Density-matrix bounds for H₃GeGeH₃ as the Ge1–H1 bond stretches, (6e, 6o)

The model geometry is D3d, with these bond lengths in Å: Ge1–Ge2 2.42; Ge1–H1, Ge1–H2, Ge1–H3, Ge2–H4, Ge2–H5, Ge2–H6 1.54. Angle: H1–Ge1–Ge2 111°. Dihedrals: H1–Ge1–Ge2–H4 −60°, H2–Ge1–Ge2–H4 180°. From there Ge1–H1 is set to r = 1.3, 1.54, 1.8, 2.2, 2.6, 3.1 and 3.9 Å, the pieces moving rigidly. At each point H is the Coulomb Hamiltonian of 6 electrons in the 6 natural orbitals of a ¹A′ CASSCF/def2-SVP solution, with 32 inner orbitals (23 a′, 9 a″) kept full. This finite model is defined by its integrals in double precision, and its lower bounds say nothing about the continuum.

Orbitals at 1.54 Å (Cs labels; main atomic weights):
1 (a′): σ(Ge–H); H1/H2/H3 1s 48%, Ge1 4s 30%
2 (a′): σ(Ge1–H1); Ge1 4p 42%, H1 1s 38%
3 (a″): σ(Ge1–H2, Ge1–H3); H2/H3 1s 57%, Ge1 4p 42%
4 (a′): σ*(Ge–H); H1/H2/H3 1s 48%, Ge1 4s 38%
5 (a′): σ*(Ge1–H1); Ge1 4p 53%, H1 1s 27%
6 (a″): σ*(Ge1–H2, Ge1–H3); Ge1 4p 53%, H2/H3 1s 41%

E(r) is H's lowest singlet eigenvalue, in millihartree (mEh) from −4153.689 hartree. The correlation energy will mean its depth below the restricted Hartree–Fock solution of H that is reached from Φ, the closed-shell determinant of these orbitals with most weight in that state. How do the lower bounds hold up along this path, and do MP2 or coupled cluster fall below them?

Energy bounds are rounded outwards (lower ones down, upper ones up), and MP2, CCSD and CCSD(T) energies towards E. The bounds' gaps, and the percentages that follow, come from the printed numbers.

⟨H⟩ is linear in the one- and two-electron density matrices (the moments), so its minimum under conditions that every state obeys is a lower bound, here certified in interval arithmetic. The minimizing moments are called the optimum. With annihilators a, occupations n = a†a and their total N, ⟨B†B⟩ ≥ 0 for any linear combination B of monomials aa (D), a†a† (Q) or a†a (G). For aaa (T1) or a†aa (T2), the three-electron terms cancel in ⟨B†B + BB†⟩ ≥ 0. The moments are spin-invariant, and obey the sum rules ⟨X(N − 6)⟩ = ⟨XS_z⟩ = 0 for X = 1 or a†a.

Full CI gives the trial state Ψ (¹A′), which is numerically exact, so the gaps below are the lower bounds' own slack.
r | natural occupations | weight of Φ | correlation energy | E ≤
1.3 Å | 1.99 1.98 1.97 0.03 0.02 0.01 | 0.97 | 40.5 | −13.873
1.54 Å | 1.98 1.97 1.97 0.03 0.02 0.02 | 0.97 | 43.5 | −43.446
1.8 Å | 1.98 1.97 1.96 0.04 0.02 0.02 | 0.96 | 48.7 | −32.053
2.2 Å | 1.98 1.97 1.90 0.10 0.02 0.02 | 0.93 | 60.6 | 6.408
2.6 Å | 1.98 1.97 1.78 0.22 0.02 0.02 | 0.87 | 78.4 | 40.169
3.1 Å | 1.98 1.97 1.56 0.44 0.03 0.02 | 0.76 | 110 | 65.019
3.9 Å | 1.98 1.97 1.23 0.77 0.03 0.02 | 0.60 | 163 | 77.254

Lower bounds, with each gap as a share of the correlation energy:
r | DQ | DQG | DQG+T1 | DQG+T1+T2
1.3 Å | −40.3 (65%) | −16.40 (6.2%) | −14.075 (0.50%) | −13.882 (0.022%)
1.54 Å | −68.6 (58%) | −45.81 (5.4%) | −43.650 (0.47%) | −43.455 (0.021%)
1.8 Å | −58.3 (54%) | −34.48 (5.0%) | −32.279 (0.46%) | −32.063 (0.021%)
2.2 Å | −19.8 (43%) | 3.84 (4.2%) | 6.121 (0.47%) | 6.393 (0.025%)
2.6 Å | 13.3 (34%) | 37.46 (3.5%) | 39.818 (0.45%) | 40.149 (0.026%)
3.1 Å | 36.2 (26%) | 62.28 (2.5%) | 64.640 (0.34%) | 64.996 (0.021%)
3.9 Å | 45.5 (19%) | 74.77 (1.5%) | 76.921 (0.20%) | 77.231 (0.014%)
mean seconds | 0.05 | 0.1 | 0.2 | 0.7

Next is the DQG optimum, uncertified. An eigenvalue is the least value of a condition's mean square over B with coefficients of norm 1 (– if above −10⁻⁵).
r | DQG gap | largest difference from Ψ's occupations | T1 eigenvalue | T2 eigenvalue | gap closed by T1
1.3 Å | 2.527 | 0.0027 | −0.0032 | −0.0047 | 92%
1.54 Å | 2.364 | 0.0031 | −0.0037 | −0.0059 | 91%
1.8 Å | 2.427 | 0.0025 | −0.0043 | −0.0068 | 91%
2.2 Å | 2.568 | 0.0026 | −0.0052 | −0.0079 | 89%
2.6 Å | 2.709 | 0.0027 | −0.0058 | −0.0084 | 87%
3.1 Å | 2.739 | 0.0030 | −0.0067 | −0.0087 | 86%
3.9 Å | 2.484 | 0.0060 | −0.0068 | −0.0091 | 87%

At 1.54 Å, Ψ has the leading weights |222000⟩ 0.967, |112110⟩ 0.0046, |121101⟩ 0.0046 (digits are occupations of that point's natural orbitals, in order). The DQG optimum violates T1, for example on orbitals 1 [σ(Ge–H)], 2 [σ(Ge1–H1)], 3 [σ(Ge1–H2, Ge1–H3)], 4 [σ*(Ge–H)] and 6 [σ*(Ge1–H2, Ge1–H3)]. Take B₁ = a₄↓a₂↑a₁↑ and B₂ = a₆↓a₃↑a₁↑ (braces are anticommutators).
rounded mean of | Ψ | DQG
{B₁†, B₁} = n₁↑n₂↑n₄↓ + (1−n₁↑)(1−n₂↑)(1−n₄↓) = 1 − n₁↑ − n₂↑ − n₄↓ + n₁↑n₂↑ + n₁↑n₄↓ + n₂↑n₄↓ | 0.0049 | 0.0043
{B₂†, B₂} = n₁↑n₃↑n₆↓ + (1−n₁↑)(1−n₃↑)(1−n₆↓) | 0.0016 | 0.0001
{B₁†, B₂} = [n₁↑ + (1−n₁↑)]a†₂↑a†₄↓a₆↓a₃↑ = a†₂↑a†₄↓a₆↓a₃↑ | 0.0027 | 0.0019
In the last column the cross term's size exceeds the Cauchy–Schwarz limit √(0.0043×0.0001) = 0.0007. For B = B₁ − 2B₂, ⟨B†B + BB†⟩ = 0.0043 + 4×0.0001 − 4×0.0019 = −0.0029, against 0.0005 in Ψ. Alone, this 2×2 block gives E ≥ −45.79, closing 0.8% of the gap.

That optimum also violates T2, for example on orbitals 4 [σ*(Ge–H)], 5 [σ*(Ge1–H1)] and 6 [σ*(Ge1–H2, Ge1–H3)]. Take B₁ = a†₄↓a₆↑a₅↑ and B₂ = a†₆↓a₅↑a₄↑.
rounded mean of | Ψ | DQG
{B₁†, B₁} = (1−n₄↓)n₅↑n₆↑ + n₄↓(1−n₅↑)(1−n₆↑) = n₄↓ − n₄↓n₅↑ − n₄↓n₆↑ + n₅↑n₆↑ | 0.0064 | 0.0062
{B₂†, B₂} = n₄↑n₅↑(1−n₆↓) + (1−n₄↑)(1−n₅↑)n₆↓ | 0.0047 | 0.0036
{B₁†, B₂} = [n₅↑ + (1−n₅↑)]a†₆↑a†₆↓a₄↓a₄↑ = a†₆↑a†₆↓a₄↓a₄↑ | 0.0046 | 0.0055
In the last column the cross term's size exceeds the Cauchy–Schwarz limit √(0.0062×0.0036) = 0.0047. For B = B₁ − B₂, ⟨B†B + BB†⟩ = 0.0062 + 0.0036 − 2×0.0055 = −0.0012, against 0.0019 in Ψ. Alone, this 2×2 block gains next to nothing.

At 3.1 Å, where the DQG gap is largest in mEh, Ψ has the leading weights |222000⟩ 0.761, |220200⟩ 0.215, |112011⟩ 0.0067. The DQG optimum violates T1, for example on orbitals 1, 2 [σ(Ge1–H2, Ge1–H3)] and 5 [σ*(Ge1–H2, Ge1–H3)]. For B = a₅↑a₂↑a₁↑, {B†, B} = n₁↑n₂↑n₅↑ + (1−n₁↑)(1−n₂↑)(1−n₅↑) = 1 − n₁↑ − n₂↑ − n₅↑ + n₁↑n₂↑ + n₁↑n₅↑ + n₂↑n₅↑ has the mean 0.0004 in Ψ, but −0.0019 in that optimum. Alone, this inequality gives E ≥ 62.45, closing 6.2% of the gap.

That optimum also violates T2, for example on orbitals 1, 2 [σ(Ge1–H2, Ge1–H3)] and 5, 6 [σ*(Ge1–H2, Ge1–H3)]. Take B₁ = a†₆↓a₅↑a₂↑ and B₂ = a†₅↓a₅↑a₁↑.
rounded mean of | Ψ | DQG
{B₁†, B₁} = n₂↑n₅↑(1−n₆↓) + (1−n₂↑)(1−n₅↑)n₆↓ = n₆↓ + n₂↑n₅↑ − n₂↑n₆↓ − n₅↑n₆↓ | 0.0071 | 0.0066
{B₂†, B₂} = n₁↑n₅↑(1−n₅↓) + (1−n₁↑)(1−n₅↑)n₅↓ | 0.0054 | 0.0024
{B₁†, B₂} = −[n₅↑ + (1−n₅↑)]a†₂↑a†₅↓a₆↓a₁↑ = −a†₂↑a†₅↓a₆↓a₁↑ | 0.0057 | 0.0054
In the last column the cross term's size exceeds the Cauchy–Schwarz limit √(0.0066×0.0024) = 0.0040. For B = B₁ − B₂, ⟨B†B + BB†⟩ = 0.0066 + 0.0024 − 2×0.0054 = −0.0018, against 0.0011 in Ψ. Alone, this 2×2 block gives E ≥ 62.39, closing 4.0% of the gap.

At 3.9 Å, Ψ has the leading weights |222000⟩ 0.600, |220200⟩ 0.376, |112011⟩ 0.0053. The DQG optimum violates T1, for example on orbitals 1, 2 [σ(Ge1–H2, Ge1–H3)] and 5 [σ*(Ge1–H2, Ge1–H3)]. For B = a₅↑a₂↑a₁↑, {B†, B} = n₁↑n₂↑n₅↑ + (1−n₁↑)(1−n₂↑)(1−n₅↑) = 1 − n₁↑ − n₂↑ − n₅↑ + n₁↑n₂↑ + n₁↑n₅↑ + n₂↑n₅↑ has the rounded mean 0.000 in Ψ, but −0.002 in that optimum. Alone, this inequality, the better of two tried, gives E ≥ 74.93, closing 6.4% of the gap.

MP2, CCSD (iterated from the CISD amplitudes) and CCSD(T) are floating-point values for the same H, on the restricted Hartree–Fock solution that Φ relaxes to. A value below a lower bound is marked with the first rung that shows it. Unmarked values lie above E.
r | HOMO–LUMO gap (hartree) | MP2 | CCSD | CCSD(T)
1.3 Å | 0.95 | −0.1 | −13.791 | −13.846
1.54 Å | 0.93 | −28.0 | −43.346 | −43.412
1.8 Å | 0.77 | −13.8 | −31.914 | −32.002
2.2 Å | 0.55 | 31.4 | 6.66 | 6.502
2.6 Å | 0.41 | 75.5 | 40.62 | 40.322
3.1 Å | 0.30 | 117.6 | 65.83 | 65.201
3.9 Å | 0.20 | 148.1 | 78.59 | 77.144 < DQG+T1+T2
CCSD(T) is below this H's exact energy at 3.9 Å, by at least 77.231 − 77.144 = 0.087 mEh (0.053% of the correlation energy).

One point's lower bound and another's upper bound enclose E(3.9 Å) − E(1.54 Å), which the trial energies put at 120.7.
conditions | at least | at most | width over that
DQG | 74.77 − (−43.446) = 118.216 | 77.254 − (−45.81) = 123.064 | 4.0%
DQG+T1 | 76.921 − (−43.446) = 120.367 | 77.254 − (−43.650) = 120.904 | 0.44%
DQG+T1+T2 | 77.231 − (−43.446) = 120.677 | 77.254 − (−43.455) = 120.709 | 0.027%
DQG proves that 1.54 Å is the lowest of these points in this orbital space, whereas DQ cannot rule out 1.8 Å.